Bounds on the charge gap of 6-vinylfulvene in the extended Hubbard model

The molecule is C₈H₈, with the SMILES C=CC=C1C=CC=C1. Its eight carbons, numbered in that order, have one π orbital each, and the eight bonds are 1–2–…–8 and 4–8. The Hamiltonian is H = −t Σ hᵢⱼ + U Σ nᵢ↑nᵢ↓ + V Σ (nᵢ − 1)(nⱼ − 1), where hᵢⱼ = Σσ (c†ᵢσ cⱼσ + h.c.) hops along a bond. Here t = 1, U = 8 and V = 1.5 on the bonds, so energies are in units of t.

E(N) is the lowest energy of this finite lattice model with N π electrons and any spin. We bound Δ = E(9) + E(7) − 2E(8), the model's ionization energy less its electron affinity.

Bounds are rounded outwards (lower ones down, upper ones up). Differences and percentages come from the printed numbers.

The Hückel levels are −2.165, −1.474, −0.769, −0.618, 0.163, 1.264, 1.618 and 1.982, so eight free electrons close a shell below a gap of 0.781. Atom by atom, the frontier orbitals are (0, 0, 0, 0, 0.60, 0.37, −0.37, −0.60) at −0.618 and (0.60, −0.10, −0.58, 0.19, 0.27, −0.24, −0.24, 0.27) at 0.163. The interaction alone is least for occupations such as 11111110, 11111111 and 21111111, with 7, 8 and 9 electrons.

energy | N = 7 | N = 8 | N = 9 | second difference
free electrons | −9.434 | −10.052 | −9.889 | 0.781
least interaction energy | 0 | 0 | 8 | 8
best determinant found (upper bounds) | −3.448 | −2.117 | 4.486 | 5.272
Lanczos vector (upper bounds) | −4.545 | −3.024 | 3.129 | 4.632

The Lanczos vectors have spins 1/2, 0 and 1/2. To prove Δ > 0, lower bounds on E(7) and E(9) must add up to more than 2×(−3.024) = −6.048. For each N we minimize ⟨H⟩ over moments for which ⟨A†B⟩ is a positive semidefinite matrix and ⟨A†(Σnᵢ − N)⟩ = 0, averaging over the symmetry (5↔8, 6↔7), and verify the dual solution in interval arithmetic. For N = 7 and 9 every multiplet has a member with total Sᶻ = ½, so that is fixed too. Rung 0 draws A and B from 1, cᵢσ, nᵢ, nᵢ↑nᵢ↓, cᵢ↑cᵢ↓ and the spins Sᵢ, and each later rung adds a family, all together with adjoints, spin-rotated images and i ↔ j.

rung | added | most moments | seconds | E(7) ≥ | E(8) ≥ | E(9) ≥ | Δ ≥ | Δ ≤
0 | – | 246 | 0.4 | −10.266 | −9.817 | −2.800 | −7.018 | 18.218
1 | nᵢ↓cᵢ↑ on the 8 atoms | 350 | 0.5 | −7.015 | −4.537 | 0.917 | −0.050 | 7.658
2 | c†c and cc on all 28 pairs (the D, Q and G conditions) | 1906 | 35 | −5.539 | −3.466 | 2.325 | 2.834 | 5.516
3 | Sᶻᵢcⱼ↑ + S⁻ᵢcⱼ↓ on the 8 bonds | 2130 | 38 | −5.469 | −3.313 | 2.391 | 2.970 | 5.210
4 | nᵢcⱼ↑ on the 8 bonds | 2547 | 50 | −5.196 | −3.280 | 2.657 | 3.509 | 5.144
5 | c†ⱼ↓cᵢ↑cᵢ↓ on the 8 bonds | 3113 | 65 | −5.021 | −3.243 | 2.803 | 3.830 | 5.070
6 | Sᶻᵢcₖ↑ + S⁻ᵢcₖ↓ on the 9 pairs i, k two bonds apart | 3895 | 106 | −4.950 | −3.180 | 2.887 | 3.985 | 4.944

Rung 2 is the first to prove Δ > 0. By the last, eight electrons are favoured over both 7 and 9 for every chemical potential between −3.024 + 4.950 = 1.926 and 2.887 + 3.024 = 5.911. From rung 2 on, the interaction provably widens the free gap of 0.781. Rung 3 shows that the determinants' 5.272 is too high. The last brackets on the three energies are 0.405, 0.156 and 0.242 wide, which makes that on Δ 0.959 wide, or 21% of the trial states' |Δ|.

Rung 4 gives these bounds when it is told less about the sector.

rung 4 with | E(7) ≥ | E(8) ≥ | E(9) ≥ | Δ ≥ | Δ ≤
no condition on Sᶻ | −5.280 | −3.280 | 2.553 | 3.321 | 5.144
only ⟨Σnᵢ⟩ = N | −5.286 | −3.283 | 2.550 | 3.312 | 5.150

These are some of the last rung's uncertified moments, with the symmetry-averaged trial states' in brackets.

moment | N = 7 | N = 8 | N = 9
⟨n₁⟩ | 0.927 (0.954) | 1.000 (1.000) | 1.043 (1.019)
⟨n₂⟩ | 0.902 (0.941) | 1.000 (1.000) | 1.065 (1.040)
⟨n₃⟩ | 0.844 (0.841) | 0.999 (0.999) | 1.104 (1.073)
⟨n₄⟩ | 0.828 (0.841) | 0.999 (0.995) | 1.189 (1.209)
⟨n₅⟩ | 0.865 (0.835) | 1.001 (1.004) | 1.151 (1.168)
⟨n₆⟩ | 0.884 (0.877) | 1.001 (1.000) | 1.148 (1.161)
Σ⟨nᵢ↑nᵢ↓⟩ | 0.311 (0.314) | 0.401 (0.389) | 1.342 (1.344)

For other values of V rung 4 gives:

V | E(7) | E(8) | E(9) | Δ ≥ | trial Δ | Δ ≤
0 | [−4.550, −4.096] | [−2.766, −2.545] | [3.327, 3.630] | 3.867 | 4.624 | 5.066
1 | [−4.929, −4.370] | [−3.086, −2.846] | [2.935, 3.324] | 3.698 | 4.646 | 5.126
2 | [−5.518, −4.758] | [−3.501, −3.224] | [2.320, 2.894] | 3.250 | 4.584 | 5.138
4 | [−7.578, −6.719] | [−4.905, −4.454] | [0.246, 1.111] | 1.576 | 3.300 | 4.202
8 | [−26.991, −26.654] | [−23.694, −19.472] | [−18.985, −18.651] | −7.032 | −6.361 | 2.083